Quantum free energy of scalar vibrations on a two-dimensional net with coordination 4, 5 and 6 at T = 1/10

The infinite net has sites A, B, C and D in each cell (r₁,r₂). The bonds are A–B, A–B(−1,0), A–C, A–D(0,−1), B–C, B–C(1,−1), B–D, B–D(0,−1), C–D, C–D(−1,0) and their translates, where a bare letter means cell 0. Each site has one displacement u, with mass 1 on A, B and 4 on C, D and a pinning energy (1/2)u². Bonds have energy ½κ(u − u′)², with κ = 1 on every bond. With ħ and Boltzmann's constant 1, bound W, the excess of the quantum over the classical free energy per mode.

Bounds are rounded outwards (lower ones down, upper ones up), and the gaps between them come from the printed numbers.

W is the mean of g = T ln(sinh y/y), y = 5√x, over the eigenvalues x = ω² of D, the matrix of force constants with each row divided by the mass of its site. As a sum of T ln(1 + x/ν²) over Matsubara frequencies ν, g(x) has derivatives of alternating sign. The absolute entries of D map the site weights (3, 5, 1, 1) to (27, 45, 21/4, 21/4), at most 9 times as much, so x ≤ 9, and pinning gives x ≥ 1/4.

Site A has two springs to mass 4 and two springs to mass 1, so Dᵢᵢ = 5 and (D²)ᵢᵢ = 5² + 2×1/4 + 2×1 = 55/2.
Site B has four springs to mass 4 and two springs to mass 1, so Dᵢᵢ = 7 and (D²)ᵢᵢ = 7² + 4×1/4 + 2×1 = 52.
Each of the two sites C and D has two springs to mass 4 and three springs to mass 1, so Dᵢᵢ = 3/2 and (D²)ᵢᵢ = (3/2)² + 2×1/16 + 3×1/4 = 25/8.

For k = 0, 1, …, the moments mₖ = ⟨xᵏ⟩ begin 1, 15/4, 343/16, 4635/32, 268499/256, 4028995/512, 123486683/2048. The means of (9 − x)xᵏ begin 21/4, 197/16, 1539/32, 65221/256, 803987/512, 21557137/2048. Those of (x − 1/4)xᵏ begin 7/2, 41/2, 8927/64, 259229/256, 7789491/1024, 14932211/256, and with both factors 11, 2881/64, 62143/256, 1542753/1024.

A Gauss, Radau or Lobatto rule replaces the spectrum by a few weighted nodes with the same moments up to order K, fixing none, one or both ends of x's range as nodes. The others are the roots of a polynomial that is orthogonal under the weight which vanishes at those ends. The rule integrates a Hermite interpolant of g, whose remainder has one sign, so rules with a node at 1/4 give lower bounds and the others upper bounds.
K = 1: Lobatto gives (3/5) g(1/4) + (2/5) g(9) ≈ 0.05303 + 0.46395, so W ≥ 0.516.
   Gauss gives g(15/4), so W ≤ 0.672.
K = 2: Radau gives (59/157) g(1/4) + (98/157) g(41/7) ≈ 0.033 + 0.556, so W ≥ 0.589.
   Radau gives (441/559) g(197/84) + (118/559) g(9) ≈ 0.389 + 0.245, so W ≤ 0.634.
K = 3: Lobatto gives 0.27282 g(1/4) + 0.58334 g(2881/704) + 0.14384 g(9) ≈ 0.0241 + 0.4146 + 0.1668, so W ≥ 0.605.
   Gauss, from the roots of 1888x² − 16500x + 21401, gives 0.61124 g(1.5842) + 0.3888 g(7.155) ≈ 0.2299 + 0.3922, so W ≤ 0.623.
K = 4: Radau, from the roots of 278304x² − 2804600x + 5335783, gives 0.1687 g(1/4) + 0.51212 g(2.5455) + 0.3192 g(7.532) ≈ 0.01491 + 0.26669 + 0.33229, so W ≥ 0.6138.
   Radau, from the roots of 413264x² − 3053100x + 3374453, gives 0.54105 g(1.3531) + 0.3752 g(6.035) + 0.08373 g(9) ≈ 0.18192 + 0.34075 + 0.09712, so W ≤ 0.6198.
K = 5: Lobatto, from the roots of x² − 8.7685x + 13.816, gives 0.12385 g(1/4) + 0.4930 g(2.059) + 0.32504 g(6.7093) + 0.05812 g(9) ≈ 0.0109 + 0.2224 + 0.3152 + 0.0674, so W ≥ 0.6159.
   Gauss, from the roots of 10043840x³ − 133349488x² + 476748680x − 383915351, gives 0.45255 g(1.1346) + 0.29818 g(4.2914) + 0.24927 g(7.8508) ≈ 0.1340 + 0.2185 + 0.2661, so W ≤ 0.6186.

Gaps are relative to the last row's midpoint, W ≈ 0.618, and some odd K are skipped.
K | W ≥ | W ≤ | gap/W
6 | 0.61760 | 0.61840 | 0.13%
7 | 0.61779 | 0.61819 | 0.065%
8 | 0.61789 | 0.61810 | 0.034%
10 | 0.618015 | 0.618050 | 0.0057%
12 | 0.6180314 | 0.6180400 | 0.0014%
14 | 0.6180342 | 0.6180367 | 0.00040%
16 | 0.61803588 | 0.61803628 | 6.5×10⁻⁵%
These rules and 20 exact moments took 0.2 s. The Wigner–Kirkwood series begins with about 1.563 − 7.444 + 79.83 − 1084 ≈ −1010, with growing terms. At K = 8, knowing only x ≤ 18 gives W ≤ 0.61815, and having no ceiling W ≤ 0.61819, which multiply the gap by 1.2 and 1.4. A floor of 0 in place of 1/4 gives W ≥ 0.61775, which multiplies it by 1.7.

Doubling the mass of every C changes the moments to 1, 57/16, 1331/64, 9075/64, 131603/128, …, and K = 16 then gives 0.58354527 ≤ W′ ≤ 0.58354603. The reduced isotopic partition-function ratio r per C has ln r = 4(W − W′)/T, so 1.379594 ≤ ln r ≤ 1.379641, where Bigeleisen and Mayer's first-order formula gives 3.13.